Testing a trial state with one node for a linear-plus-cubic potential on the line

(a) A particle on the line has H = −d²/dx² + V with V = |x|³/2 + 9|x| (ħ²/2m = 1). E₀ < E₁ < … are its levels among odd states. Writing ψ = xf(|x|) makes f a radial function in 3 dimensions, with ∇²f = f″ + 2f′/x and weight x². Below, x stands for |x|. The state f = (x − 1)φ with φ = x e^(−3x) has as many nodes as the eigenfunction of E₁, and mean energy C. Prove or refute the claim E₁ ≤ C.
(b) As in (a), with V = 2|x|³ + 9|x|, f = (x − 7/8)φ and φ = x e^(−4x).
(c) As in (a), with V = 9|x|³ + 9|x|, f = (x − 3/4)φ and φ = x e^(−4x).

Bounds are rounded outwards (lower ones down, upper ones up), and C is rounded towards E₁. Gaps and percentages come from the rounded numbers as printed.

(a) The variational principle covers the trial state only if it is orthogonal to the exact lowest state. Here f′/φ = −3x + 5 − 1/x. Averaging over the normalized φ², ⟨xⁿ⁺¹⟩/⟨xⁿ⟩ = (n + 5)/6, so ⟨1/x²⟩ = 3, ⟨1/x⟩ = 3/2, ⟨x⟩ = 5/6, ⟨x²⟩ = 5/6, ⟨x³⟩ = 35/36, ⟨x⁴⟩ = 35/27 and ⟨x⁵⟩ = 35/18. Then
  norm = ⟨x² − 2x + 1⟩ = 5/6 − 5/3 + 1 = 1/6
  kinetic = ⟨9x² − 30x + 31 − 10/x + 1/x²⟩ = 15/2 − 25 + 31 − 15 + 3 = 3/2
  potential = ⟨x⁵/2 − x⁴ + 19x³/2 − 18x² + 9x⟩ = 35/36 − 35/27 + 665/72 − 15 + 15/2 = 305/216
so C = (3/2 + 305/216)/(1/6) = 629/36 < 17.48.

Let ξ = P exp(−∫W dx) have one node in x > 0. States that vanish at ξ's node form a subspace of codimension one, on which Barta's argument works on each side, so E₁ ≥ inf U with U = Hξ/ξ = V + div W − W² + (2WP′ − ∇²P)/P and div W = W′ + 2W/x. W is chosen to cancel the pole, and primes mean d/dx. Take P = x − 3/4 and W = 15x/8 − 7/96. Then
  2WP′ − ∇²P = 15x/4 − 7/48 − 2/x = (15/4 + 8/(3x))(x − 3/4)
  V + div W − W² = x³/2 − 225x²/64 + 1187x/128 + 51791/9216 − 7/(48x)
  U = x³/2 − 225x²/64 + 1187x/128 + 86351/9216 + 121/(48x)
  x(U − 143/8) = x⁴/2 − 225x³/64 + 1187x²/128 − 78385x/9216 + 121/48 = (x − 3/4)²[(1/2)(x − 177/64)² + 159/8192] + (x − 341/576)² + 2735/331776 ≥ 0
so E₁ ≥ 143/8 > 17.87. That exceeds C, so the claim is false.

A second Ritz value is always an upper bound. Take φ = x e^(−3x) and the orthogonal χ = (x − 5/6)φ. Matrix elements are taken as (g, Hh) = ∫(g′h′ + Vgh). Averaging over the normalized φ², ⟨xⁿ⁺¹⟩/⟨xⁿ⟩ = (n + 5)/6, so ⟨1/x²⟩ = 3, ⟨1/x⟩ = 3/2, ⟨x⟩ = 5/6, ⟨x²⟩ = 5/6, ⟨x³⟩ = 35/36, ⟨x⁴⟩ = 35/27 and ⟨x⁵⟩ = 35/18. Then
  (φ, Hφ) = ⟨x³/2 + 9x + 9 − 6/x + 1/x²⟩ = 35/72 + 15/2 + 9 − 9 + 3 = 791/72
  (φ, Hχ) = ⟨x⁴/2 − 5x³/12 + 9x² + 3x/2 − 33/2 + 7/x − 5/(6x²)⟩ = 35/54 − 175/432 + 15/2 + 5/4 − 33/2 + 21/2 − 5/2 = 71/144
  (χ, Hχ) = ⟨x⁵/2 − 5x⁴/6 + 673x³/72 − 6x² − 83x/4 + 101/4 − 15/(2x) + 25/(36x²)⟩ = 35/36 − 175/162 + 23555/2592 − 5 − 415/24 + 101/4 − 45/4 + 25/12 = 7183/2592
  ‖χ‖² = ⟨x² − 5x/3 + 25/36⟩ = 5/6 − 25/18 + 25/36 = 5/36
The Ritz values solve (E − 791/72)(E − 7183/360) = 5041/2880, so E₀ ≤ 5569/360 − √((269/60)² + 5041/2880) < 10.80 and E₁ ≤ 5569/360 + √((269/60)² + 5041/2880) < 20.15.

So 17.87 ≤ E₁ ≤ 20.15, a gap of 26% of the spacing E₁ − E₀ (8.74). Numerically (uncertified) E₁ ≈ 19.182. On the same scale the lower bound misses it by 15%, and the upper by 11%.

(b) Here f′/φ = −4x + 11/2 − 7/(8x). Averaging over the normalized φ², ⟨xⁿ⁺¹⟩/⟨xⁿ⟩ = (n + 5)/8, so ⟨1/x²⟩ = 16/3, ⟨1/x⟩ = 2, ⟨x⟩ = 5/8, ⟨x²⟩ = 15/32, ⟨x³⟩ = 105/256, ⟨x⁴⟩ = 105/256 and ⟨x⁵⟩ = 945/2048. Then
  norm = ⟨x² − 7x/4 + 49/64⟩ = 15/32 − 35/32 + 49/64 = 9/64
  kinetic = ⟨16x² − 44x + 149/4 − 77/(8x) + 49/(64x²)⟩ = 15/2 − 55/2 + 149/4 − 77/4 + 49/12 = 25/12
  potential = ⟨2x⁵ − 7x⁴/2 + 337x³/32 − 63x²/4 + 441x/64⟩ = 945/1024 − 735/512 + 35385/8192 − 945/128 + 2205/512 = 5985/8192
so C = (25/12 + 5985/8192)/(9/64) = 69155/3456 < 20.02.

The harmonic potential V₀ = 1225x²/144 has levels eₙ = (35/12)(4n + 3). Since
  V − V₀ + 1/4 = 2x³ − 1225x²/144 + 9x + 1/4 = 2x(x − 13/6)² + (23/144)(x − 28/23)² + 11/828 ≥ 0
min–max gives E₁ ≥ 245/12 − 1/4 = 121/6. That exceeds C, so the claim is false.

Take φ = x^(3/2) e^(−4x) and the orthogonal χ = (x − 3/4)φ. Averaging over the normalized φ², ⟨xⁿ⁺¹⟩/⟨xⁿ⟩ = (n + 6)/8, so ⟨1/x²⟩ = 16/5, ⟨1/x⟩ = 8/5, ⟨x⟩ = 3/4, ⟨x²⟩ = 21/32, ⟨x³⟩ = 21/32, ⟨x⁴⟩ = 189/256 and ⟨x⁵⟩ = 945/1024. Then
  (φ, Hφ) = ⟨2x³ + 9x + 16 − 12/x + 9/(4x²)⟩ = 21/16 + 27/4 + 16 − 96/5 + 36/5 = 193/16
  (φ, Hχ) = ⟨2x⁴ − 3x³/2 + 9x² + 37x/4 − 28 + 51/(4x) − 27/(16x²)⟩ = 189/128 − 63/64 + 189/32 + 111/16 − 28 + 102/5 − 27/5 = 43/128
  (χ, Hχ) = ⟨2x⁵ − 3x⁴ + 81x³/8 + 5x²/2 − 623x/16 + 157/4 − 99/(8x) + 81/(64x²)⟩ = 945/512 − 567/256 + 1701/256 + 105/64 − 1869/64 + 157/4 − 99/5 + 81/20 = 1133/512
  ‖χ‖² = ⟨x² − 3x/2 + 9/16⟩ = 21/32 − 9/8 + 9/16 = 3/32
The Ritz values solve (E − 193/16)(E − 1133/48) = 1849/1536, so E₀ ≤ 107/6 − √((277/48)² + 1849/1536) < 11.96 and E₁ ≤ 107/6 + √((277/48)² + 1849/1536) < 23.71.

So 20.16 ≤ E₁ ≤ 23.71, a gap of 32% of the spacing E₁ − E₀ (11.1). Numerically (uncertified) E₁ ≈ 22.275. On the same scale the lower bound misses it by 19%, and the upper by 13%.

(c) Here f′/φ = −4x + 5 − 3/(4x). Averaging over the normalized φ², ⟨xⁿ⁺¹⟩/⟨xⁿ⟩ = (n + 5)/8, so ⟨1/x²⟩ = 16/3, ⟨1/x⟩ = 2, ⟨x⟩ = 5/8, ⟨x²⟩ = 15/32, ⟨x³⟩ = 105/256, ⟨x⁴⟩ = 105/256 and ⟨x⁵⟩ = 945/2048. Then
  norm = ⟨x² − 3x/2 + 9/16⟩ = 15/32 − 15/16 + 9/16 = 3/32
  kinetic = ⟨16x² − 40x + 31 − 15/(2x) + 9/(16x²)⟩ = 15/2 − 25 + 31 − 15 + 3 = 3/2
  potential = ⟨9x⁵ − 27x⁴/2 + 225x³/16 − 27x²/2 + 81x/16⟩ = 8505/2048 − 2835/512 + 23625/4096 − 405/64 + 405/128 = 4995/4096
so C = (3/2 + 4995/4096)/(3/32) = 3713/128 < 29.01.

The harmonic potential V₀ = 11236x²/625 has levels eₙ = (106/25)(4n + 3). Since
  V − V₀ = 9x³ − 11236x²/625 + 9x = 9x(x − 1)² + 14x²/625 ≥ 0
min–max gives E₁ ≥ 742/25. That exceeds C, so the claim is false.

Take φ = x² e^(−6x) and the orthogonal χ = (x − 7/12)φ. Averaging over the normalized φ², ⟨xⁿ⁺¹⟩/⟨xⁿ⟩ = (n + 7)/12, so ⟨1/x²⟩ = 24/5, ⟨1/x⟩ = 2, ⟨x⟩ = 7/12, ⟨x²⟩ = 7/18, ⟨x³⟩ = 7/24, ⟨x⁴⟩ = 35/144 and ⟨x⁵⟩ = 385/1728. Then
  (φ, Hφ) = ⟨9x³ + 9x + 36 − 24/x + 4/x²⟩ = 21/8 + 21/4 + 36 − 48 + 96/5 = 603/40
  (φ, Hχ) = ⟨9x⁴ − 21x³/4 + 9x² + 123x/4 − 51 + 20/x − 7/(3x²)⟩ = 35/16 − 49/32 + 7/2 + 287/16 − 51 + 40 − 56/5 = −17/160
  (χ, Hχ) = ⟨9x⁵ − 21x⁴/2 + 193x³/16 + 51x²/2 − 1199x/16 + 225/4 − 91/(6x) + 49/(36x²)⟩ = 385/192 − 245/96 + 1351/384 + 119/12 − 8393/192 + 225/4 − 91/3 + 98/15 = 3119/1920
  ‖χ‖² = ⟨x² − 7x/6 + 49/144⟩ = 7/18 − 49/72 + 49/144 = 7/144
The Ritz values solve (E − 603/40)(E − 9357/280) = 2601/11200, so E₀ ≤ 6789/280 − √((321/35)² + 2601/11200) < 15.07 and E₁ ≤ 6789/280 + √((321/35)² + 2601/11200) < 33.44.

So 29.68 ≤ E₁ ≤ 33.44, a gap of 22% of the spacing E₁ − E₀ (16.8). Numerically (uncertified) E₁ ≈ 30.368. On the same scale the lower bound misses it by 4.1%, and the upper by 18%.